Three protons and five neutrons in the 0f7/2 shell with pairing and a hexadecapole force: bounds on the lowest I = 2, T = 1 level

Three protons and five neutrons occupy one j = 7/2 orbit, a finite basis of 16 states, as in the simplest model of ⁴⁸V on a ⁴⁰Ca core. In MeV,
H = −1.5 n₀ − 0.37 n₁ + 0.33 n₂ + 0.44 n₃ − 0.11 n₄ − 0.45 n₅ + 0.33 n₆ − 0.07 n₇,
where n_J counts the pairs of angular momentum J = 0, …, 7 (isospin 1 for even J, 0 for odd). The pair energies are those of a hexadecapole–hexadecapole attraction, rounded, with a further 0.5 MeV of attraction for J = 0. Bound E, the lowest of the 13 levels with total spin I = 2 and isospin T = 1.

Bounds are rounded outwards (lower ones down, upper ones up), and the certificate's collected terms down. Gaps and percentages come from the printed numbers.

⟨H⟩ depends only on the mean n_J ≥ 0, so minimizing it under any conditions that every state obeys bounds E from below. There are 8·7/2 = 28 pairs, so E ≥ 28·(−1.5) = −42. Written as a sum over pairs, T² fixes Y = n₀ + n₂ + n₄ + n₆ at T(T + 1)/2 + 3·8·6/8 = 19. Likewise I² fixes X = 2 n₁ + 6 n₂ + 12 n₃ + 20 n₄ + 30 n₅ + 42 n₆ + 56 n₇ at I(I + 1) + 8·6·j(j + 1) = 6 + 756 = 762. These sum rules give −17.89, at n₀ = 90/7, n₆ = 43/7 and n₇ = 9.

The square of the rank-k multipole operator (k = 2, …, 7) can't be negative. Recoupled into pairs, it is G_k = 8 + 2 Σ R_k(J) n_J ≥ 0, with R_k(J) = −8(−1)^J{7/2 7/2 J; 7/2 7/2 k} (a 6j symbol). The isovector one (k ≥ 1) is G′_k = 24 + 2 (Σ_(J even) − 3 Σ_(J odd)) R_k(J) n_J ≥ 0. The SO(5) quasi-spin Casimir gives n₀ = [(8 − v)(14 − v)/4 + t(t + 1) − 2]/8 at seniority v and reduced isospin t. State counting allows (v, t) = (2, 1), (4, 2), (4, 1), (6, 1) and (6, 0), with n₀ = 9/4, 7/4, 5/4, 1/2 and 1/4, so 1/4 ≤ n₀ ≤ 9/4.

Of these 15 inequalities the minimum violates eight. Each step imposes the violated one that raises the bound most. Only the closest runners-up are named, and bounds come from the unrounded minima.
1. Imposing n₀ ≤ 9/4 gives E ≥ −6.98, at n₀ = 9/4, n₄ = 67/4, n₅ = 77/26 and n₇ = 157/26. In its place, G₇ (which was −18) would give −9.06, G₅ (which was −19) would give −9.47 and G′₁ (which was −40) would give −13.38.
2. G₅ = 8 − (6006 n₀ + 286 n₁ − 3146 n₂ + 78 n₃ + 2678 n₄ − 2178 n₅ + 742 n₆ − 98 n₇)/3003 is −9.09 there. Imposing G₅ ≥ 0 gives E ≥ −6.04, at n₀ = 9/4, n₂ ≈ 0.132, n₄ ≈ 9.40, n₅ = 9 and n₆ ≈ 7.22. In its place, G′₁ (which was −20) would give −6.55 and G′₅ (which was −2.5) would give −6.72.
3. G′₅ = 24 − (6006 n₀ − 858 n₁ − 3146 n₂ − 234 n₃ + 2678 n₄ + 6534 n₅ + 742 n₆ + 294 n₇)/3003 is −10.1 there. Imposing G′₅ ≥ 0 gives E ≥ −4.92, at n₀ = 9/4, n₂ ≈ 2.39, n₄ ≈ 10.01, n₅ ≈ 5.35, n₆ ≈ 4.35 and n₇ ≈ 3.65. In its place, G₂ (which was −7.9) would give −5.23.
4. G′₁ = 24 − (126 n₀ − 354 n₁ + 102 n₂ − 234 n₃ + 46 n₄ − 18 n₅ − 42 n₆ + 294 n₇)/63 is −4.3 there. Imposing G′₁ ≥ 0 gives E ≥ −4.84, at n₀ = 9/4, n₁ ≈ 0.287, n₂ ≈ 2.18, n₄ = 470/49, n₅ ≈ 5.40, n₆ ≈ 4.98 and n₇ ≈ 3.31.
Now all 15 hold. For a certificate, subtract the conditions with rounded multipliers, collect terms, and give all 28 pairs the lowest coefficient:
H ≥ H − 0.83 (9/4 − n₀) − 0.1517 G₅ − 0.1547 G′₅ − 0.01861 G′₁ − 0.504 (Y − 19) − 0.009839 (X − 762)
≥ 9.8327 − 0.5240 n₀ − 0.5241 n₁ − 0.5239 n₂ + 0.2446 n₃ − 0.5240 n₄ − 0.5240 n₅ − 0.5240 n₆ − 0.5240 n₇
≥ 9.8327 − 28·0.5241 ≥ −4.85. The unrounded certificate, which isn't printed, proves the stronger −4.84.
Leaving out one group at a time, the linear program falls to −5.88 without the odd-rank G_k, to −5.53 without seniority and to −5.23 without the G′_k, and can spare the even-rank G_k.

Trial states in this sector bound E from above. One of greatest G₂, with n_J ≈ 1.24, 1.38, 5.31, 1.63, 4.91, 1.64, 7.54, 4.35, gives E ≤ 1.01. The best I = 2, T = 1 vector in 236 determinants (30 ms), with n_J ≈ 1.99, 0.75, 3.51, 1.20, 6.15, 3.89, 7.35, 3.16, gives E ≤ −1.80. The best vector's excess of 3.05 MeV over −4.85 comes from the certificate's terms (multiplier times value in the unrounded state), led by 0.1547·7.92 for G′₅ (40%), 0.7687·1.20 for n₃ (30%), 0.1517·3.22 for G₅ (16%), 0.83·0.256 for (9/4 − n₀) (7%) and 0.01861·9.80 for G′₁ (6%). The other 1% is rounding and smaller terms.

For O of the form a†a†a† (T1) or a†a†a (T2), the three-body terms of O†O + OO† ≥ 0 cancel, which leaves 37 matrix conditions on the n_J, of size ≤ 8. Step 4 violates 20, above all T2 at rank 5/2 and isospin 1/2. That one implies −45 n₀ + 132 n₁ + 53 n₂ + 148 n₃ − 26 n₄ − 10 n₅ + 2 n₆ − 10 n₇ ≥ 0, where step 4 has −274, and this cut alone gives −4.06. With all 37, a minimum (uncertified) has n_J ≈ 2.25, 1.18, 2.56, 0.52, 7.06, 4.29, 7.13, 3.01.
conditions | E ≥ | gap | time
sum rules | −17.89 | 514% | <1 ms
linear program | −4.84 | 97% | 2 ms
+ T1 | −3.48 | 54% | 30 ms
+ T2 | −3.31 | 48% | 70 ms
Gaps to the upper bound are shares of the 3.13 MeV of binding below 1.33, the mean energy of all T = 1 states. So −3.31 ≤ E ≤ −1.80 MeV, with the lower bound from the T2 row, whose own certificate isn't printed.

Adding ⟨H⟩ ≤ −1.8 and extremizing each n_J encloses its mean in the true lowest state.
J | linear program | + T1, T2
0 | 0.32 to 2.25 | 0.97 to 2.25
1 | 0.00 to 3.91 | 0.20 to 2.20
2 | 0.31 to 5.56 | 2.25 to 4.22
3 | 0.00 to 2.89 | 0.34 to 2.14
4 | 4.19 to 13.16 | 5.19 to 9.48
5 | 0.51 to 7.72 | 1.78 to 5.47
6 | 3.27 to 9.84 | 5.44 to 8.61
7 | 0.83 to 5.67 | 2.03 to 4.71
An average state of this isospin has n₀ = 19/28, so the lowest one has at least 1.4 times as many J = 0 pairs.